Sums of squares for the gap of a qutrit chain with a matrix-product ground state

On an infinite chain with the states |0⟩, |1⟩, |2⟩, Ω has amplitudes ⋯A(s₁)A(s₂)⋯, where
A(0) = [[1,0,−1], [0,0,0], [0,0,0]]
A(1) = [[0,1,0], [−1,0,0], [0,0,0]]
A(2) = [[1,0,0], [0,0,0], [1,0,0]]
In H = Σhᵢ, each h projects 3 adjacent sites on the kernel of their density matrix in Ω. Bound the bulk gap Δ.

All bounds are rounded outwards (lower ones down, upper ones up). The percentage width comes from the printed bounds, as does the percentage after “at least”, which is rounded down.

The entries of A(s₁)A(s₂)A(s₃) give the 3-site states that occur in Ω:
(1,1): |000⟩ − |011⟩ − |110⟩ − |112⟩ + |200⟩ − |211⟩ + |220⟩ + |222⟩
(1,2): |001⟩ − |111⟩ + |201⟩ + |221⟩
(1,3): −|000⟩ + |110⟩ − |200⟩ − |220⟩
(2,1): −|100⟩ + |111⟩ − |120⟩ − |122⟩
(2,2): −|101⟩ − |121⟩
(2,3): |100⟩ + |120⟩
(3,1): |200⟩ − |211⟩ + |220⟩ + |222⟩
(3,2): |201⟩ + |221⟩
(3,3): −|200⟩ − |220⟩
They span 9 of 27 dimensions. Products of length 3 span all 3×3 matrices and 4 sites have exactly 9 zero-energy states. So on any longer stretch those differ only by their end indices, and Ω is the infinite chain's only one. The range of h, split into the parts P that it does not mix, is the orthogonal complement, spanned by these orthogonal vectors (squared norms in brackets):
P₁: φ₁ = |002⟩ (1); φ₂ = |010⟩ (1); φ₃ = |012⟩ (1); φ₄ = |020⟩ (1); φ₅ = |021⟩ (1); φ₆ = |022⟩ (1); φ₇ = |102⟩ (1); φ₈ = |202⟩ (1); φ₉ = |210⟩ (1); φ₁₀ = |212⟩ (1)
P₂: φ₁₁ = |000⟩ + |110⟩ (2)
P₃: φ₁₂ = |001⟩ + |111⟩ + |122⟩ (3)
P₄: φ₁₃ = |011⟩ − |112⟩ (2)
P₅: φ₁₄ = |100⟩ − |120⟩ (2)
P₆: φ₁₅ = |101⟩ − |121⟩ (2)
P₇: φ₁₆ = |200⟩ − |220⟩ (2)
P₈: φ₁₇ = |201⟩ − |221⟩ (2)
P₉: φ₁₈ = |211⟩ + |222⟩ (2)

The transfer map E(X) = ΣA(s)XA(s)ᵀ is [[2,−1,1,−1,1], [1,0,0,0,0], [1,0,0,0,0], [1,0,0,0,0], [1,0,0,0,0]] on X₁₁,X₁₃,X₂₂,X₃₁,X₃₃, [[0,−1], [−1,0]] on X₁₂,X₂₁ and 0 on X₂₃ (likewise transposed). From (x + 1)x⁶(x − 1)(x − 2) = 0 its top eigenvalue is λ = 2, with left eigenvector L = [[2,0,−1], [0,1,0], [−1,0,1]] and right R = [[2,0,1], [0,1,0], [1,0,1]]. The next in modulus is 1, so the correlation length is 1.44.

Upper bound. Superpose, with phases zˣ = e^(ikx), the states in which site x has B in place of A, where B(0) = e₁₂, B(1) = 4e₁₁, B(2) = −e₂₁ in matrix units eᵢⱼ. A term of H feels only the copies with B under it, and each φ with N ≠ 0 contributes:
φ | N = ⟨φ|BAA + zABA + z²AAB⟩ | tr(N†LNR)/‖φ‖²
φ₂ | (−1+4z)e₁₁ + (1−4z)e₁₃ | 34 − 16 cos k
φ₃ | (−1+4z−z²)e₁₁ | 72 − 64 cos k + 8 cos 2k
φ₉ | 4ze₁₁ − 4ze₁₃ + 4ze₃₁ − 4ze₃₃ | 16
φ₁₀ | (4z−z²)e₁₁ + (4z−z²)e₃₁ | 34 − 16 cos k
φ₁₁ | −4ze₂₁ + 4ze₂₃ | 8
φ₁₂ | −2ze₁₁ − 4ze₂₂ | 32/3
φ₁₃ | (−1+4z)e₁₂ + (4z−z²)e₂₁ | 34 − 16 cos k
φ₁₄ | ze₁₁ − ze₁₃ | 1
φ₁₅ | ze₁₂ + ze₂₁ | 2
φ₁₇ | −ze₁₁ − ze₃₁ | 1
φ₁₈ | 4ze₁₂ + 4ze₃₂ | 8
The sum 662/3 − 112 cos k + 8 cos 2k, over λ³tr(LR) = 32, is the energy per site: 175/48 at k = 0. Copies 0,1,2,3 sites apart overlap by 17/2, −2, 17/8, −1/2, and the Fourier sum of all overlaps is the squared norm per site, 53/6. So Δ ≤ 175/424. The single mode Σₓe^(ikx)(Oₓ − ⟨O⟩)Ω with O = |1⟩⟨0| and k = 0 gives 13/20. Optimizing B on 1, 2, 3, 4 sites (18, 54, 162, 486 parameters, 2 s) gives Δ ≤ 0.4125, 0.4123, 0.411, 0.411 at k = 0.

A short certificate, checked exactly, is M = 0.5{h₁,h₂} + 0.5{h₂,h₃} + {h₁,h₃} + ΣᵢΣ_P aᵢ(P) Pᵢ ≥ 0, where h = ΣP:
P | a₁, a₂, a₃ | 1 − Σa
P₁ | 0.4, 0.1, 0.32 | 0.18
P₂ | 0.38, 0.28, 0.16 | 0.18
P₃ | 0, 0.85, −0.03 | 0.18
P₄ | 0.25, 0.3, 0.27 | 0.18
P₅ | 0.7, 0.45, −0.33 | 0.18
P₆ | 0.5, −0.2, 0.52 | 0.18
P₇ | 0.3, 0.2, 0.32 | 0.18
P₈ | −0.35, 0.45, 0.72 | 0.18
P₉ | 0.16, 0.3, 0.36 | 0.18
The anticommutators have total weight 1 at each distance up to 2, as in H², and farther terms commute and have products ≥ 0. So the translates of M add up to at most H² − 0.18H, and Δ ≥ 0.18.

Lower bounds. Let εₘ be the least nonzero level of m consecutive terms with open ends. Terms more than 2 apart commute, so their products are ≥ 0, and ‖h‖ ≤ 1. Squaring the block and adding its translates, as Knabe did, then gives Δ ≥ (mεₘ − 2²)/(m − 2), which no length below makes positive. More flexibly, a semidefinite program makes Σᵢⱼhᵢhⱼ/(m − |i − j|) − γΣhᵢ/m + Y⊗1 − 1⊗Y ≥ 0 on the block, where Y acts on the excited states of m − 1 terms, within each class of strings that they connect. Over all translates Y cancels and only distant products are missing, so H² ≥ γH and Δ ≥ γ.
m | largest matrix | εₘ ≥ | unknowns in Y | γ | seconds
3 | 16 | 0.4574 | 129 | 0.365 | 0.3
4 | 40 | 0.4887 | 824 | 0.390 | 1
5 | 97 | 0.4579 | – | not run | 0.2
6 | 241 | 0.4718 | – | not run | 0.5

What mattered at m = 4. Each version of that inequality is limited by a worst block state (uncertified), whose products at distance 0, 1, … add up to about the best γ, in units of its energy.
version | % of its energy in the leading parts of h | products by distance | γ
Y = 0 | P₁: 49, P₄: 18, P₃: 13, P₆: 8, the rest: 12 | 1.000, −0.368, −0.414, 0.007 | 0.225
no products beyond distance 2 | P₁: 58, P₄: 15, P₃: 8, P₂: 7, the rest: 12 | 1.000, −0.108, −0.505 | 0.386
full | P₁: 58, P₄: 15, P₃: 8, P₂: 7, the rest: 12 | 1.000, −0.104, −0.508, 0.002 | 0.390
The best trial state puts 57, 7, 9, 16, 1, 2, <1, 1, 7% of its energy in P₁, P₂, P₃, P₄, P₅, P₆, P₇, P₈, P₉.

So 0.390 ≤ Δ ≤ 0.411, a width of 5.1% of the upper bound. The level ε₆ exceeds Δ by at least 14%. A ring of 9 sites has gap 0.412 (uncertified), but these bounds are for the infinite chain.